Density-matrix bounds for silacyclopropenylidene (C₂H₂Si) as its Si–C bonds stretch, (8e, 8o)

The model geometry is planar C2v, with these bond lengths in Å: C1–C2 1.35; each Si–C 1.83; C1–H1, C2–H2 1.09. Angle: H1–C1–C2 136°. From there Si–C1 and Si–C2 are set to r = 1.7, 1.83, 2, 2.2, 2.4, 2.6 and 2.8 Å, with the other exactly given coordinates fixed. At each point H is the Coulomb Hamiltonian of 8 electrons in the 8 natural orbitals of a ¹A₁ CASSCF/cc-pVDZ solution, with 10 inner orbitals (6 a₁, 1 b₁, 3 b₂) kept full. This finite model is defined by its integrals in double precision, and its lower bounds say nothing about the continuum.

Orbitals at 1.83 Å (C2v labels; main atomic weights):
1 (a₁): σ(Si–C); C 2p 51%, Si 3s 34%
2 (b₂): mixed; C 2p 41%, Si 3p 39%
3 (b₁): π(C–C, Si–C); C 2p 85%, Si 3p 14%
4 (a₁): on Si; Si 3s 48%, Si 3p 40%
5 (b₁): π*(Si–C); Si 3p 81%, C 2p 12%
6 (a₂): π*(C1–C2); C 2p 99%
7 (b₂): σ*(Si–C); Si 3p 58%, C 2p 30%
8 (a₁): σ*(Si–C); Si 3p 44%, C 2s 19%, Si 3s 14%, non-valence 10%

E(r) is H's lowest singlet eigenvalue, in millihartree (mEh) from −365.747 hartree. The correlation energy will mean its depth below the restricted Hartree–Fock solution of H that is reached from Φ, the closed-shell determinant of these orbitals with most weight in that state. How do the lower bounds hold up along this path, and do MP2 or coupled cluster fall below them?

Energy bounds are rounded outwards (lower ones down, upper ones up), and MP2, CCSD and CCSD(T) energies towards E. The bounds' gaps, and the percentages that follow, come from the printed numbers.

⟨H⟩ is linear in the one- and two-electron density matrices (the moments), so its minimum under conditions that every state obeys is a lower bound, here certified in interval arithmetic. The minimizing moments are called the optimum. With annihilators a, occupations n = a†a and their total N, ⟨B†B⟩ ≥ 0 for any linear combination B of monomials aa (D), a†a† (Q) or a†a (G). For aaa (T1) or a†aa (T2), the three-electron terms cancel in ⟨B†B + BB†⟩ ≥ 0. The moments are spin-invariant, and obey the sum rules ⟨X(N − 8)⟩ = ⟨XS_z⟩ = 0 for X = 1 or a†a.

Full CI gives the trial state Ψ (¹A₁), which is numerically exact, so the gaps below are the lower bounds' own slack.
r | natural occupations | weight of Φ | correlation energy | E ≤
1.7 Å | 1.98 1.97 1.95 1.94 0.06 0.05 0.03 0.02 | 0.92 | 82.6 | −69.451
1.83 Å | 1.98 1.96 1.94 1.94 0.06 0.06 0.04 0.02 | 0.91 | 89.2 | −89.835
2 Å | 1.97 1.95 1.93 1.93 0.06 0.06 0.06 0.03 | 0.90 | 99.6 | −81.993
2.2 Å | 1.97 1.92 1.92 1.92 0.09 0.07 0.06 0.05 | 0.87 | 113 | −51.853
2.4 Å | 1.96 1.91 1.90 1.89 0.13 0.08 0.07 0.06 | 0.84 | 126 | −16.60
2.6 Å | 1.96 1.90 1.88 1.85 0.18 0.09 0.09 0.06 | 0.81 | 136 | 16.08
2.8 Å | 1.96 1.90 1.84 1.82 0.22 0.12 0.09 0.05 | 0.78 | 141 | 43.63

Lower bounds, with each gap as a share of the correlation energy:
r | DQ | DQG | DQG+T1 | DQG+T1+T2
1.7 Å | −477 (493%) | −90.4 (25%) | −75.29 (7.1%) | −70.147 (0.84%)
1.83 Å | −700 (684%) | −112.2 (25%) | −96.12 (7.0%) | −90.724 (1.0%)
2 Å | −956 (878%) | −106.0 (24%) | −89.26 (7.3%) | −83.236 (1.2%)
2.2 Å | −1181 (999%) | −77.4 (23%) | −60.57 (7.7%) | −53.631 (1.6%)
2.4 Å | −1348 (1057%) | −43.3 (21%) | −26.79 (8.1%) | −18.93 (1.8%)
2.6 Å | −1481 (1101%) | −11.8 (21%) | 4.61 (8.4%) | 13.30 (2.0%)
2.8 Å | −1596 (1163%) | 14.8 (20%) | 31.38 (8.7%) | 40.49 (2.2%)
mean seconds | 0.06 | 0.1 | 0.2 | 1.4

Next is the DQG optimum, uncertified. An eigenvalue is the least value of a condition's mean square over B with coefficients of norm 1 (– if above −10⁻⁵).
r | DQG gap | largest difference from Ψ's occupations | T1 eigenvalue | T2 eigenvalue | gap closed by T1
1.7 Å | 20.949 | 0.019 | −0.021 | −0.029 | 72%
1.83 Å | 22.365 | 0.022 | −0.023 | −0.034 | 72%
2 Å | 24.007 | 0.027 | −0.026 | −0.039 | 70%
2.2 Å | 25.547 | 0.036 | −0.026 | −0.043 | 66%
2.4 Å | 26.7 | 0.045 | −0.028 | −0.043 | 62%
2.6 Å | 27.88 | 0.059 | −0.029 | −0.046 | 59%
2.8 Å | 28.83 | 0.076 | −0.033 | −0.053 | 58%

At 1.83 Å, Ψ has the leading weights |22220000⟩ 0.912, |22202000⟩ 0.020, |22020200⟩ 0.018 (digits are occupations of that point's natural orbitals, in order). The DQG optimum violates T1, for example on orbitals 3 [π(C–C, Si–C)], 5 [π*(Si–C)] and 6 [π*(C1–C2)]. For B = a₆↑a₅↑a₃↑ (braces are anticommutators), {B†, B} = n₃↑n₅↑n₆↑ + (1−n₃↑)(1−n₅↑)(1−n₆↑) = 1 − n₃↑ − n₅↑ − n₆↑ + n₃↑n₅↑ + n₃↑n₆↑ + n₅↑n₆↑ has the mean 0.001 in Ψ, but −0.005 in that optimum. Alone, this inequality gives E ≥ −111.9, closing 1.3% of the gap.

That optimum also violates T2, for example on orbitals 3 [π(C–C, Si–C)], 6 [π*(C1–C2)] and 7 [σ*(Si–C)]. Take B₁ = a†₇↓a₆↑a₃↓ and B₂ = a†₇↑a₆↑a₃↑.
rounded mean of | Ψ | DQG
{B₁†, B₁} = n₃↓n₆↑(1−n₇↓) + (1−n₃↓)(1−n₆↑)n₇↓ = n₇↓ + n₃↓n₆↑ − n₃↓n₇↓ − n₆↑n₇↓ | 0.008 | −0.001
{B₂†, B₂} = n₃↑n₆↑(1−n₇↑) + (1−n₃↑)(1−n₆↑)n₇↑ | 0.004 | −0.001
{B₁†, B₂} = −[n₆↑ + (1−n₆↑)]a†₃↓a†₇↑a₇↓a₃↑ = −a†₃↓a†₇↑a₇↓a₃↑ | −0.002 | −0.006
The last column's −0.001 for B₁ is already impossible, and the cross term makes it worse. For B = B₁ + B₂, ⟨B†B + BB†⟩ = −0.001 − 0.001 − 2×0.006 = −0.014, against 0.008 in Ψ. Alone, this 2×2 block gives E ≥ −111.9, closing 1.3% of the gap.

At 2.8 Å, where the DQG gap is largest in mEh, Ψ has the leading weights |22220000⟩ 0.781, |22111100⟩ 0.054, |22202000⟩ 0.035. The DQG optimum violates T1, for example on orbitals 1 [Si 3s], 6 [σ*(Si–C)] and 8 [Si 3pπ]. For B = a₈↑a₆↑a₁↓, {B†, B} = n₁↓n₆↑n₈↑ + (1−n₁↓)(1−n₆↑)(1−n₈↑) = 1 − n₁↓ − n₆↑ − n₈↑ + n₁↓n₆↑ + n₁↓n₈↑ + n₆↑n₈↑ has the mean 0.002 in Ψ, but −0.015 in that optimum. Alone, this inequality gives E ≥ 15.2, closing 1.4% of the gap.

That optimum also violates T2, for example on orbitals 1 [Si 3s], 3 [σ(Si–C)] and 8 [Si 3pπ]. Take B₁ = a†₃↓a₈↓a₁↑ and B₂ = a†₁↓a₈↓a₁↑.
rounded mean of | Ψ | DQG
{B₁†, B₁} = n₁↑(1−n₃↓)n₈↓ + (1−n₁↑)n₃↓(1−n₈↓) = n₃↓ − n₁↑n₃↓ + n₁↑n₈↓ − n₃↓n₈↓ | 0.006 | 0.003
{B₂†, B₂} = n₁↑(1−n₁↓)n₈↓ + (1−n₁↑)n₁↓(1−n₈↓) | 0.005 | 0.000
{B₁†, B₂} = −[n₁↑n₈↓ − (1−n₁↑)(1−n₈↓)]a†₁↓a₃↓ = (1 − n₁↑ − n₈↓)a†₁↓a₃↓ | 0.002 | 0.012
In the last column B₂ has a mean square of about zero, which by Cauchy–Schwarz leaves no room for such a cross term. For B = B₁ − B₂, ⟨B†B + BB†⟩ = 0.003 + 0.000 − 2×0.012 = −0.021, against 0.007 in Ψ. Alone, this 2×2 block gives E ≥ 15.1, closing 1.0% of the gap.

MP2, CCSD (iterated from the CISD amplitudes) and CCSD(T) are floating-point values for the same H, on the restricted Hartree–Fock solution that Φ relaxes to.
r | HOMO–LUMO gap (hartree) | MP2 | CCSD | CCSD(T)
1.7 Å | 0.52 | −46.1 | −67.84 | −68.97
1.83 Å | 0.51 | −64.6 | −87.85 | −89.26
2 Å | 0.49 | −53.8 | −79.5 | −81.25
2.2 Å | 0.42 | −19.6 | −48.7 | −50.81
2.4 Å | 0.37 | 20.1 | −12.9 | −15.13
2.6 Å | 0.35 | 57.3 | 20.7 | 18.1
2.8 Å | 0.33 | 89.1 | 49.4 | 46.5
All the values shown lie above the upper bounds, and so above E.

One point's lower bound and another's upper bound enclose E(2.8 Å) − E(1.83 Å), which the trial energies put at 133.465.
conditions | at least | at most | width over that
DQG | 14.8 − (−89.835) = 104.635 | 43.63 − (−112.2) = 155.83 | 38%
DQG+T1 | 31.38 − (−89.835) = 121.215 | 43.63 − (−96.12) = 139.75 | 14%
DQG+T1+T2 | 40.49 − (−89.835) = 130.325 | 43.63 − (−90.724) = 134.354 | 3.0%
DQG+T1 proves that 1.83 Å is the lowest of these points in this orbital space, whereas DQG cannot rule out 1.7 Å or 2 Å.